Ising frustrated two-leg ladder, with J₁, J₂, J₃, J₄ and h

Each cell of an infinite frustrated two-leg ladder has spins a and b, each ±1. A prime marks a spin of the previous cell, and a double prime one of the cell before that. The energy is the sum over cells of w = J₁ab + J₂(aa′ + bb′) + J₃(ab′ + ba′) + J₄(ab″ + ba″) − h(a + b). Bound the least energy per cell, E₀, over all sequences, for (J₁, J₂, J₃, J₄, h) = (2, 1, 2, −2, 2), (−1, 1, 2, 1, 6) and (2, −1, 2, −2, 1).

Write a cell (a, b) as U = ++, X = +−, Y = −+ or D = −−. A sequence is a walk v → v′ on 16 states, the last two cells, and w(x) is the cost of appending x. For any function u, u(v′) − u(v) telescopes, so E₀ ≥ min [w + u(v′) − u(v)] over all steps. Any cycle's mean cost is an upper bound, and the best u reaches the minimum mean cycle.

For (2, 1, 2, −2, 2), no step is cheaper than appending U to UD, so E₀ ≥ 2 − 2 − 4 − 4 − 4 = −12. Let fₖ(v) = min [w + fₖ₋₁(v′)], with f₀ = 0, be the least cost of k steps from v.

v | w(U) | w(X) | w(Y) | w(D) | f₁ | f₂ | f₃ | f₄
UU | 0 | −2 | −2 | 4 | −2 | −8 | −14 | −24
UX | −6 | −4 | 0 | 10 | −6 | −12 | −18 | −24
UY | −6 | 0 | −4 | 10 | −6 | −12 | −18 | −24
UD | −12 | −2 | −2 | 16 | −12 | −16 | −28 | −32
XU | 4 | 2 | −6 | 0 | −6 | −12 | −18 | −28
XX | −2 | 0 | −4 | 6 | −4 | −12 | −16 | −24
XY | −2 | 4 | −8 | 6 | −8 | −12 | −20 | −24
XD | −8 | 2 | −6 | 12 | −8 | −12 | −24 | −28
YU | 4 | −6 | 2 | 0 | −6 | −12 | −18 | −28
YX | −2 | −8 | 4 | 6 | −8 | −12 | −20 | −24
YY | −2 | −4 | 0 | 6 | −4 | −12 | −16 | −24
YD | −8 | −6 | 2 | 12 | −8 | −12 | −24 | −28
DU | 8 | −2 | −2 | −4 | −4 | −16 | −20 | −32
DX | 2 | −4 | 0 | 2 | −4 | −8 | −16 | −22
DY | 2 | 0 | −4 | 2 | −4 | −8 | −16 | −22
DD | −4 | −2 | −2 | 8 | −4 | −8 | −20 | −24

Cutting the walk into free pieces of k steps gives E₀ ≥ min fₖ/k = −12, −8, −28/3, −8. Karp's algorithm finds the cycle (UD), which gives E₀ ≤ −8, leaving gaps of 25%, 0, 8.3%, 0. Gaps are relative to the full range of the energy per cell, from the minimum to the maximum mean cycle, 16. Take u = min [fₖ + 8k] over k = 0 to 4. Then no excess Δ = w + u(v′) − u(v) + 8 is negative:

v | u | Δ(U) | Δ(X) | Δ(Y) | Δ(D)
UU | 0 | 8 | 6 | 6 | 8
UX | 0 | 2 | 4 | 8 | 18
UY | 0 | 2 | 8 | 4 | 18
UD | −4 | 0 | 10 | 10 | 28
XU | 0 | 12 | 10 | 2 | 4
XX | 0 | 6 | 8 | 4 | 14
XY | 0 | 6 | 12 | 0 | 14
XD | 0 | 0 | 10 | 2 | 20
YU | 0 | 12 | 2 | 10 | 4
YX | 0 | 6 | 0 | 12 | 14
YY | 0 | 6 | 4 | 8 | 14
YD | 0 | 0 | 2 | 10 | 20
DU | 0 | 16 | 6 | 6 | 0
DX | 0 | 10 | 4 | 8 | 10
DY | 0 | 10 | 8 | 4 | 10
DD | 0 | 4 | 6 | 6 | 16

Δ vanishes along UD → DU → UD, which repeats (UD), so E₀ = J₁ − 2J₂ − 2J₃ + 2J₄ = −8. No other cycle ties. A cheapest fault, …(UD) UXUD (UD)…, pays 6 on DU → UX, 2 on UX → XU and 4 on XU → UD, or 12 in all. Now vary h ≥ 0 alone. As E₀ is concave, certificates at the crossings and limits (not shown) prove the whole table.

a ground state | E₀ | range
(UD) | −8 | 0 ≤ h ≤ 4
(UXUY) | −4 − h | 4 ≤ h ≤ 8
(U) | 4 − 2h | h ≥ 8

For (−1, 1, 2, 1, 6), no step is cheaper than appending U to DD, so E₀ ≥ −1 − 2 − 4 − 2 − 12 = −21.

v | w(U) | w(X) | w(Y) | w(D) | f₁ | f₂ | f₃ | f₄
UU | −5 | 1 | 1 | 3 | −5 | −14 | −23 | −28
UX | −11 | −1 | 3 | 9 | −11 | −18 | −23 | −32
UY | −11 | 3 | −1 | 9 | −11 | −18 | −23 | −32
UD | −17 | 1 | 1 | 15 | −17 | −26 | −31 | −40
XU | −7 | −1 | 3 | 5 | −7 | −12 | −21 | −30
XX | −13 | −3 | 5 | 11 | −13 | −20 | −25 | −34
XY | −13 | 1 | 1 | 11 | −13 | −20 | −25 | −34
XD | −19 | −1 | 3 | 17 | −19 | −28 | −33 | −42
YU | −7 | 3 | −1 | 5 | −7 | −12 | −21 | −30
YX | −13 | 1 | 1 | 11 | −13 | −20 | −25 | −34
YY | −13 | 5 | −3 | 11 | −13 | −20 | −25 | −34
YD | −19 | 3 | −1 | 17 | −19 | −28 | −33 | −42
DU | −9 | 1 | 1 | 7 | −9 | −14 | −23 | −32
DX | −15 | −1 | 3 | 13 | −15 | −22 | −27 | −36
DY | −15 | 3 | −1 | 13 | −15 | −22 | −27 | −36
DD | −21 | 1 | 1 | 19 | −21 | −30 | −35 | −44

So E₀ ≥ min fₖ/k = −21, −15, −35/3, −11. Karp's algorithm finds the cycle (UUD), which gives E₀ ≤ −23/3, leaving gaps of 50%, 28%, 15%, 13%. Gaps are relative to the full range, 80/3. Take u = min [fₖ + (23/3)k] over k = 0 to 4. Then no excess Δ = w + u(v′) − u(v) + 23/3 is negative:

v | u | Δ(U) | Δ(X) | Δ(Y) | Δ(D)
UU | 0 | 8/3 | 16/3 | 16/3 | 0
UX | −10/3 | 0 | 14/3 | 26/3 | 22/3
UY | −10/3 | 0 | 26/3 | 14/3 | 22/3
UD | −32/3 | 0 | 12 | 12 | 56/3
XU | 0 | 2/3 | 10/3 | 22/3 | 2
XX | −16/3 | 0 | 14/3 | 38/3 | 34/3
XY | −16/3 | 0 | 26/3 | 26/3 | 34/3
XD | −38/3 | 0 | 12 | 16 | 68/3
YU | 0 | 2/3 | 22/3 | 10/3 | 2
YX | −16/3 | 0 | 26/3 | 26/3 | 34/3
YY | −16/3 | 0 | 38/3 | 14/3 | 34/3
YD | −38/3 | 0 | 16 | 12 | 68/3
DU | −4/3 | 0 | 20/3 | 20/3 | 16/3
DX | −22/3 | 0 | 26/3 | 38/3 | 46/3
DY | −22/3 | 0 | 38/3 | 26/3 | 46/3
DD | −44/3 | 0 | 16 | 16 | 80/3

Δ vanishes along UD → DU → UU → UD, which repeats (UUD), so E₀ = (3J₁ − 2J₂ − 2J₃ − 2J₄ − 2h)/3 = −23/3. No other cycle ties. A cheapest fault, …(UUD) UUUD (UUD)…, pays 8/3 on UU → UU. Now vary h ≥ 0 alone.

a ground state | E₀ | range
(UD) | −5 | 0 ≤ h ≤ 2
(UUD) | (−11 − 2h)/3 | 2 ≤ h ≤ 8
(U) | 7 − 2h | h ≥ 8

For (2, −1, 2, −2, 1), no step is cheaper than appending Y to XY, so E₀ ≥ −2 − 2 − 4 − 4 = −12.

v | w(U) | w(X) | w(Y) | w(D) | f₁ | f₂ | f₃ | f₄
UU | −2 | −2 | −2 | 6 | −2 | −10 | −14 | −22
UX | −4 | −8 | 4 | 8 | −8 | −12 | −20 | −24
UY | −4 | 4 | −8 | 8 | −8 | −12 | −20 | −24
UD | −6 | −2 | −2 | 10 | −6 | −10 | −16 | −22
XU | 2 | 2 | −6 | 2 | −6 | −14 | −18 | −26
XX | 0 | −4 | 0 | 4 | −4 | −12 | −16 | −24
XY | 0 | 8 | −12 | 4 | −12 | −16 | −24 | −28
XD | −2 | 2 | −6 | 6 | −6 | −14 | −18 | −26
YU | 2 | −6 | 2 | 2 | −6 | −14 | −18 | −26
YX | 0 | −12 | 8 | 4 | −12 | −16 | −24 | −28
YY | 0 | 0 | −4 | 4 | −4 | −12 | −16 | −24
YD | −2 | −6 | 2 | 6 | −6 | −14 | −18 | −26
DU | 6 | −2 | −2 | −2 | −2 | −10 | −14 | −22
DX | 4 | −8 | 4 | 0 | −8 | −12 | −20 | −24
DY | 4 | 4 | −8 | 0 | −8 | −12 | −20 | −24
DD | 2 | −2 | −2 | 2 | −2 | −10 | −14 | −22

So E₀ ≥ min fₖ/k = −12, −8, −8, −7. Karp's algorithm finds the cycle (XXYY), which gives E₀ ≤ −6, leaving gaps of 43%, 14%, 14%, 7.1%. Gaps are relative to the full range, 14. Take u = min [fₖ + 6k] over k = 0 to 4. Then no excess Δ = w + u(v′) − u(v) + 6 is negative:

v | u | Δ(U) | Δ(X) | Δ(Y) | Δ(D)
UU | 0 | 4 | 2 | 2 | 12
UX | −2 | 2 | 0 | 6 | 14
UY | −2 | 2 | 6 | 0 | 14
UD | 0 | 0 | 2 | 2 | 16
XU | −2 | 10 | 8 | 0 | 10
XX | 0 | 4 | 2 | 0 | 8
XY | −6 | 10 | 14 | 0 | 14
XD | −2 | 6 | 8 | 0 | 14
YU | −2 | 10 | 0 | 8 | 10
YX | −6 | 10 | 0 | 14 | 14
YY | 0 | 4 | 0 | 2 | 8
YD | −2 | 6 | 0 | 8 | 14
DU | 0 | 12 | 2 | 2 | 4
DX | −2 | 10 | 0 | 6 | 6
DY | −2 | 10 | 6 | 0 | 6
DD | 0 | 8 | 2 | 2 | 8

Δ vanishes along YY → YX → XX → XY → YY, which repeats (XXYY), so E₀ = 2J₄ − J₁ = −6. No other cycle ties. A cheapest fault, …(XXYY) Y (XXYY)…, pays 2 on YY → YY. Now vary h ≥ 0 alone.

a ground state | E₀ | range
(XXYY) | −6 | 0 ≤ h ≤ 2
(UXUY) | −4 − h | 2 ≤ h ≤ 4
(U) | −2h | h ≥ 4